The mixture A₂BC in a three-dimensional trap, with Coulomb forces

Two bosons A of mass 1, one particle B of mass 1 and one particle C of mass 6 move in ℝ³, each with p²/2m + ½mx² (ħ = ω = 1). A pair at distance r has V = 2.25/r for AA, V = 0.75/r for AB, V = 0.75/r for AC and V = 0.25/r for BC. E is the ground-state energy.

Bounds, including those on the pairs' levels, are rounded outwards (lower ones down, upper ones up); a tiny safety margin can shift even round values. The gap and its percentage come from the printed numbers.

The total mass is 2 + 1 + 6 = 9. Post's identity makes H − 3/2 a sum of pair terms ½wp² + ½kr² + V, with k = mm′/9 and w = (m + m′)²/(9mm′). Bazley's projection certifies their levels.
pair | number | k | w | √(wk) | first order | level ≥
AA | 1 | 1/9 | 4/9 | 0.2222 | 0.3333 + 1.7952 | 1.4369
AB | 2 | 1/9 | 4/9 | 0.2222 | 0.3333 + 0.5984 | 0.8022
AC | 2 | 2/3 | 49/54 | 0.7778 | 1.1667 + 0.7835 | 1.8689
BC | 1 | 2/3 | 49/54 | 0.7778 | 1.1667 + 0.2612 | 1.4177
So E ≥ 1.5 + 1.4369 + 2 × 0.8022 + 2 × 1.8689 + 1.4177 = 9.6968.

The internal kinetic energy of A₂ can be reshared, since any normalized mix of pᵢ − P/N, pⱼ − P′/N′ and two species' relative momentum is conjugate to r, with P and P′ their total momenta. A share s from N bosons of total mass M gives like pairs w = 4s/M, and n unlike pairs √w = Σ√(s(N − 1)²/Mn) + √((M + M′)²/9MM′n). A gives 0.15 (was 2/9) to AA, 0.09 (was 1/9) to AB and 0.76 (was 2/3) to AC (0.62 s to optimize).
pair | w, rounded down | √(wk) | first order | level ≥
AA | 0.15 × 2 ≥ 0.30000 | 0.1826 | 0.2739 + 1.9806 | 1.4005
AB | [√(0.09 × 1/4) + √(1/4)]² ≥ 0.42249 | 0.21666 | 0.3250 + 0.6060 | 0.7966
AC | [√(0.76 × 1/4) + √(8/27)]² ≥ 0.96083 | 0.8003 | 1.2005 + 0.7724 | 1.8956
BC | 49/54 ≥ 0.90740 | 0.7778 | 1.1667 + 0.2612 | 1.4177
Now E ≥ 1.5 + 1.4005 + 2 × 0.7966 + 2 × 1.8956 + 1.4177 = 9.7026.

From above take exp(−½Σar²), with a = −0.045 for AA, 0.047 for AB, 0.54 for AC and 0.61 for BC. A pair has ⟨r²⟩ = (3/2)R and ⟨1/r⟩ = 2/√(πR), where R is its resistance in a network of conductances a. Modes within A have stiffness −2 × 0.045 + 1 × 0.047 + 1 × 0.54 = 0.497. Energies are rounded up.
pair | R | (3/4)a(1/m + 1/m′) | (3/4)kR | ⟨V⟩ | all such pairs
AA | 2/0.497 ≈ 4.024 | −0.0675 | 0.3354 | 1.2657 | 1.5336
AB | (1/2)/0.497 + 1/0.4838 ≈ 3.073 | 0.0705 | 0.2561 | 0.4828 | 1.6188
AC | (1/2)/0.497 + 1/1.16145 ≈ 1.86703 | 0.4725 | 0.9336 | 0.6194 | 4.0510
BC | 1/0.6965 ≈ 1.436 | 0.5338 | 0.7180 | 0.2355 | 1.4873
With the centre of mass, E ≤ 10.1907.

So 9.7026 ≤ E ≤ 10.1907. The gap 0.4881 is 13% of the trial state's Σ|⟨V⟩| = 3.71, and resharing gained little. Gaussians of the unrounded widths overshoot the reshared levels by totals of 0.2565 for AA, 0.0908 for AB, 0.0868 for AC and 0.0098 for BC, leaving 0.0442 for the trial state's extra kinetic energy and rounding.

Scaling every V gives:
V for AB | A's share to AB | Post | reshared | upper
0.15/r | 0.11 | 6.887 | 6.894 | 6.933
3/r | 0.1 | 17.156 | 17.157 | 19.344